Temple and Schur bounds for Fe₅ as a 5-site fragment of the square lattice

All 5 sites are Fe³⁺ (s = 5/2). H = Σ J Sᵢ·Sⱼ over 5 bonds (model values, cm⁻¹):
J = 20 on 2–3, 2–5, 4–5
J = 18 on 1–2, 1–4
Bound E(S), the lowest energy of total spin S, and find the ground state's spin.

Bounds are rounded outwards (lower ones down, upper ones up), and the squared elements w and the terms of Schur's sum are rounded up. Errors and differences come from the printed numbers.

With S(…) summing spins, H is H₀ = 18 S(1,5)·S₄ + 18 S(1,3,4,5)·S₂ plus V = 2 S₂·S₃ − 18 S₂·S₄ + 2 S₂·S₅ + 2 S₄·S₅. If S(1,5), S(1,4,5) and S(1,3,4,5) have spins a, b and c, H₀ has Kambe's levels ε = −9 a(a+1) + 9 b(b+1) − 9 c(c+1) + 9 S(S+1) − 157.5. Piece by piece,
  2 S₅·S(2,4) ≥ −2×(5/2)×(5 + 1) = −30
  2 S₂·S₃ ≥ −2×(5/2)×(5/2 + 1) = −17.5
  −18 S₂·S₄ ≥ −18×(5/2)×(5/2) = −112.5
So V ≥ −30 − 17.5 − 112.5 = −160.

By Weyl, a sector's nth level is at least its nth ε − 160; ρ is this bound for n = 2. Its first Kambe state has ⟨H⟩ = η ≥ E, where each bond of V adds J × projection factors × the dot product of the groups it joins. V's squared elements w to other states follow from 6j symbols, and only nonzero ones are listed. Temple gives E ≥ η − Σw/(ρ − η) if η < ρ. The Schur complement gives E ≥ L if L < ρ and Σ w/(ε − 160 − L) ≤ η − L.

S = 5/2, 111 multiplets: (a, b, c) = (5, 5/2, 5) at ε = −540, (5, 7/2, 5) at −477, (5, 5/2, 4) at −450, (4, 5/2, 5) at −450, …
  η = −540 + 2×(1/2)×(−15) − 18×(−5/14)×(−15) + 2×(3/7)×(−15) + 2×(1/2)×(−15) = −4755/7, between −679.2858 and −679.2857, and ρ = −637.
  To (5, 7/2, 5) at −477: w = (−2×18 − 2)²×675/784 < 1243.3
  To (5, 5/2, 4) at −450: w = (7×2 − 5×18 − 6×2)²×275/7056 < 301.82
  To (4, 5/2, 5) at −450: w = (6×2 − 7×2)²×275/7056 < 0.1559
  To (4, 3/2, 4) at −405: w = 2²×3025/1944 < 6.2243
  To (5, 7/2, 4) at −387: w = (−2×18 − 2)²×25/2352 < 15.349
  To (4, 7/2, 5) at −387: w = 2²×25/2352 < 0.042518
  To (4, 5/2, 4) at −360: w = 2²×3025/63504 < 0.19054
  To (4, 7/2, 4) at −297: w = 2²×25/190512 < 0.00052491
  Temple: E ≥ −679.2858 − 1567.08278291/42.2857 ≥ −716.35, worse than Weyl's −700.
  Schur: L = −701.89 works, as 1243.3/64.89 + 301.82/91.89 + 0.1559/91.89 + 6.2243/136.89 + 15.349/154.89 + 0.042518/154.89 + 0.19054/181.89 + 0.00052491/244.89 ≤ 19.1602 + 3.2846 + 0.0017 + 0.0455 + 0.0991 + 0.0003 + 0.0011 + 0.0001 = 22.5926 ≤ 22.6042. Weyl's −700 is better.

S = 3/2, 84 multiplets: (a, b, c) = (5, 5/2, 4) at ε = −495, (4, 3/2, 4) at −450, (5, 7/2, 4) at −432, (5, 5/2, 3) at −423, …
  η = −495 + 2×(1/2)×(−25/2) − 18×(−5/14)×(−25/2) + 2×(3/7)×(−25/2) + 2×(1/2)×(−15) = −4295/7, between −613.5715 and −613.5714, and ρ = −610.
  To (4, 3/2, 4) at −450: w = 2²×6875/3456 < 7.9572
  To (5, 7/2, 4) at −432: w = (−2×18 − 2)²×20625/12544 < 2374.3
  To (5, 5/2, 3) at −423: w = (7×2 − 5×18 − 6×2)²×75/1372 < 423.33
  To (4, 5/2, 4) at −405: w = (5×2 − 7×2)²×275/7056 < 0.62359
  To (4, 3/2, 3) at −378: w = 2²×825/896 < 3.6831
  To (5, 7/2, 3) at −360: w = (−2×18 − 2)²×2025/87808 < 33.302
  To (4, 7/2, 4) at −342: w = 2²×6875/338688 < 0.081196
  To (4, 5/2, 3) at −333: w = 2²×275/4116 < 0.26725
  To (4, 7/2, 3) at −270: w = 2²×25/87808 < 0.0011389
  Temple: E ≥ −613.5715 − 2843.5454749/3.5714 ≥ −1409.78, worse than Weyl's −655.
  Schur: L = −656.56 works, as 7.9572/46.56 + 2374.3/64.56 + 423.33/73.56 + 0.62359/91.56 + 3.6831/118.56 + 33.302/136.56 + 0.081196/154.56 + 0.26725/163.56 + 0.0011389/226.56 ≤ 0.171 + 36.7767 + 5.7549 + 0.0069 + 0.0311 + 0.2439 + 0.0006 + 0.0017 + 0.0001 = 42.9869 ≤ 42.9885. Weyl's −655 is better.

S = 7/2, 120 multiplets: (a, b, c) = (5, 7/2, 6) at ε = −522, (5, 5/2, 5) at −477, (5, 9/2, 6) at −441, (4, 7/2, 6) at −432, …
  η = −522 + 2×(5/12)×(−35/2) − 18×(−11/108)×(−35/2) + 2×(37/108)×(−35/2) + 2×(1/2)×(−23/2), between −592.158 and −592.157, and ρ = −637.
  To (5, 5/2, 5) at −477: w = (−2×18 − 2)²×975/704 < 2000
  To (5, 9/2, 6) at −441: w = (−2×18 − 2)²×15925/23328 < 985.8
  To (4, 7/2, 6) at −432: w = (35×2 − 54×2)²×1/729 < 1.981
  To (5, 7/2, 5) at −414: w = (63×2 − 11×18 − 37×2)²×325/513216 < 13.5
  To (4, 5/2, 5) at −387: w = 2²×325/192 < 6.771
  To (4, 9/2, 6) at −351: w = 2²×175/23328 < 0.03001
  To (5, 9/2, 5) at −333: w = (−2×18 − 2)²×3185/513216 < 8.962
  To (4, 7/2, 5) at −324: w = 2²×325/8019 < 0.1622
  To (4, 9/2, 5) at −243: w = 2²×35/513216 < 0.0002728
  Temple fails, as η ≥ ρ.
  Schur: L = −669.14 works, as 2000/32.14 + 985.8/68.14 + 1.981/77.14 + 13.5/95.14 + 6.771/122.14 + 0.03001/158.14 + 8.962/176.14 + 0.1622/185.14 + 0.0002728/266.14 ≤ 62.228 + 14.468 + 0.026 + 0.142 + 0.056 + 0.001 + 0.051 + 0.001 + 0.001 = 76.974 ≤ 76.982.

S = 9/2, 115 multiplets: (a, b, c) = (5, 9/2, 7) at ε = −486, (5, 7/2, 6) at −441, (5, 5/2, 5) at −396, (4, 9/2, 7) at −396, …
  η = −486 + 2×(5/14)×(−20) − 18×(1/22)×(−20) + 2×(23/77)×(−20) + 2×(1/2)×(−7) = −38721/77, between −502.871 and −502.87, and ρ = −601.
  To (5, 7/2, 6) at −441: w = (−2×18 − 2)²×15/8 = 2707.5
  To (4, 9/2, 7) at −396: w = (40×2 − 77×2)²×13/13552 < 5.253
  To (5, 11/2, 7) at −387: w = (−2×18 − 2)²×375/847 < 639.4
  To (5, 9/2, 6) at −360: w = (99×2 + 7×18 − 46×2)²×375/1233232 < 16.37
  To (4, 7/2, 6) at −351: w = 2²×15/8 = 7.5
  To (4, 11/2, 7) at −297: w = 2²×125/35574 < 0.01406
  To (4, 9/2, 6) at −270: w = 2²×375/13552 < 0.1107
  To (5, 11/2, 6) at −261: w = (−2×18 − 2)²×135/44044 < 4.427
  To (4, 11/2, 6) at −171: w = 2²×15/616616 < 0.00009731
  Temple fails, as η ≥ ρ.
  Schur: L = −624.87 works, as 2707.5/23.87 + 5.253/68.87 + 639.4/77.87 + 16.37/104.87 + 7.5/113.87 + 0.01406/167.87 + 0.1107/194.87 + 4.427/203.87 + 0.00009731/293.87 ≤ 113.427 + 0.077 + 8.212 + 0.157 + 0.066 + 0.001 + 0.001 + 0.022 + 0.001 = 121.964 ≤ 121.999.

Diagonalization certifies −688.6929 ≤ E(5/2) ≤ −688.6928. Errors from that upper end, relative to η − E ≈ −679.2857 + 688.6928 = 9.4071, with Schur and Ritz keeping the lowest Kambe states exactly:
  Weyl: ≥ −700 (120%)
  Temple: ≥ −716.35 (294%)
  1 state: ≥ −701.89 (140%), ≤ −679.2857 (100%)
  2 states: ≥ −689.47 (8.3%), ≤ −687.69 (11%)
  4 states: ≥ −689.37 (7.2%), ≤ −688.18 (5.5%)
  5 states: ≥ −689.36 (7.1%), ≤ −688.21 (5.1%)
  10 states: ≥ −688.714 (0.23%), ≤ −688.672 (0.22%)
  17 states: ≥ −688.7029 (0.11%), ≤ −688.682 (0.11%)
Second-order perturbation theory, −679.2857 − 1243.3/63 − 301.82/90 − 0.1559/90 − 6.2243/135 − 15.349/153 − 0.042518/153 − 0.19054/180 − 0.00052491/243 ≈ −702.52, is too low by 147% of η − E.

For other spins Weyl gives E(1/2) ≥ −610 from (5, 5/2, 3), E(11/2) ≥ −592 from (5, 11/2, 8), E(13/2) ≥ −520 from (5, 13/2, 9), and no less for the rest. So S = 5/2 is lowest, by between −669.14 + 688.6928 = 19.5528 and −613.5714 + 688.6929 = 75.1215 cm⁻¹.